Ising model on the breathing square lattice, with J₁, J₂, W and h

The infinite breathing square lattice has sites (0,0), (3,0), (0,3), (3,3), repeated with periods (7,0) and (0,7), with metric R² = x² + y². Each site has a spin σ = ±1, and H = Σ J σᵢσⱼ + Σ W σᵢσⱼσₖ − Σ h σᵢ, counting each pair once, with couplings labelled by symmetry class. W acts on every image of the right triangle (0,0), (3,0), (0,3) (1 per site).

class | R² | example | pairs per site
1 | 9 | (0,0) to (3,0) | 1
2 | 16 | (−4,0) to (0,0) | 1

Bound the ground-state energy per site, E₀, for (J₁, J₂, W, h) = (4, 2, 1, 12), (5, −4, 2, 12) and (−6, 2, 1, 3).

With spatial averages M = ⟨σ⟩, C = ⟨σᵢσⱼ⟩ and T = ⟨σᵢσⱼσₖ⟩, the energy per site is E = J₁C₁ + J₂C₂ + WT − hM. An inequality that holds in every state of a small cluster can be averaged over all the cluster's symmetry images. That makes it a linear constraint on these moments in any configuration, periodic or not. Below, a, b, c, … are the values on a cluster's sites, in order, and brackets give the classes of their pairs. Each step adds a constraint that the last optimum violates, and minimizes E again. The steps were picked from a wider search, with the final certificate known.

For (4, 2, 1, 12), E = −12M + 4C₁ + 2C₂ + T. Term by term, E ≥ −19 at the moments (M, C₁, C₂, T) = (1, −1, −1, −1).
On the pair a (0,0), b (3,0) [in class 1], L₁ = ⟨(1−a)(1−b)⟩ = 1 − 2M + C₁ ≥ 0. It was −2 at the last optimum; now linear programming gives E ≥ −11 at (1, 1, −1, −1).
On (−4,0), (0,0) [in class 2], L₂ = ⟨(1−a)(1−b)⟩ = 1 − 2M + C₂ ≥ 0. It was −2; now E ≥ −7 at (1, 1, 1, −1).
On the right triangle a (0,0), b (3,0), c (0,3), add these lines, whose means follow the arrows:
  −(b + c) → −2M
  −(ab + ac) → −2C₁
  2abc → 2T
Over 2³ states the least sum is −2, so L₃ = 1 − M − C₁ + T ≥ 0. It was −2, but (1/3, −1/3, −1/3, −1) still reaches −7.
On the square a (0,0), b (3,0), c (0,3), d (3,3), add:
  ab + ac + bd + cd → 4C₁
  2(abc + abd + acd + bcd) → 8T
Over 2⁴ states the least sum is −4, so L₄ = 1 + C₁ + 2T ≥ 0. It was −4/3; now E ≥ −13/2 at (1/2, 0, 0, −1/2).
The certificate is E + 13/2 = (31/8)L₁ + 2L₂ + (1/4)L₃ + (3/8)L₄, in which no term is negative. From above, a search of periodic cells suggests σ = −1 only where x + y ≡ 6 mod 7 (4-site cell). Per cell 2 of 4 and 2 of 4 pairs are antiparallel, which matches the optimum, so E₀ = −13/2.
Relative to the ordering energy (a uniformly random configuration’s energy minus this one’s), 13/2, the gap went 192%, 69%, 7.7%, 7.7%, 0, and dropping one constraint reopens it to 115% (L₁), 38% (L₂), 7.7% (L₃) or 7.7% (L₄). For general couplings the multipliers are (2J₁ − 6J₂ − W + 3h)/8 on L₁, J₂ on L₂, (W + h − 2J₁ − 2J₂)/4 on L₃ and (2J₁ + 2J₂ + 3W − h)/8 on L₄. Varying J₂ alone, the proof holds for 1/2 ≤ J₂ ≤ 5/2. Below 1/2 the structure is beaten by σ = +1 everywhere, with moments (1, 1, 1, 1). Above 5/2 it is beaten by σ = −1 only where x + y ≡ 0, 6 mod 7 (4-site cell), with moments (0, −1, −1, 0).

For (5, −4, 2, 12), E = −12M + 5C₁ − 4C₂ + 2T. With L₁ to L₄, E ≥ −11 at (1/2, 0, 1, −1/2).
The certificate is E + 11 = (11/2)L₁ + L₃ + (1/2)L₄ + 4(1 − C₂). Take σ = −1 only at (−4,−4), (0,−4), (−4,0), (0,0), with periods (14,0), (0,14) (16-site cell). Per cell 8 of 16 and 0 of 16 pairs are antiparallel, which matches the optimum, so E₀ = −11.
Relative to the ordering energy, 11, dropping one constraint reopens the gap to 91% (L₁), 18% (L₃) or 6.1% (L₄). The simpler choice of σ = +1 everywhere has moments (1, 1, 1, 1), so the certificate's nonzero term is L₄ = 4, and it lies (1/2)·4 = 2 above the lower bound.

For (−6, 2, 1, 3), E = −3M − 6C₁ + 2C₂ + T. With L₁ to L₄, E ≥ −8 at (0, 1, −1, 0).
The certificate is E + 8 = L₂ + L₃ + 5(1 − C₁) + (1 + C₂). Take σ = −1 only where x + y ≡ 0, 3, 6 mod 14 (8-site cell). Per cell 0 of 8 and 8 of 8 pairs are antiparallel, which matches the optimum, so E₀ = −8.
Relative to the ordering energy, 8, dropping one constraint reopens the gap to 25% (L₂) or 13% (L₃). As M = −(1/2)L₂ + (1/2)(1 + C₂), any configuration within ε of E₀ has −(1/2)ε ≤ M ≤ (1/2)ε.

The searches whose results were kept took 0.4 s.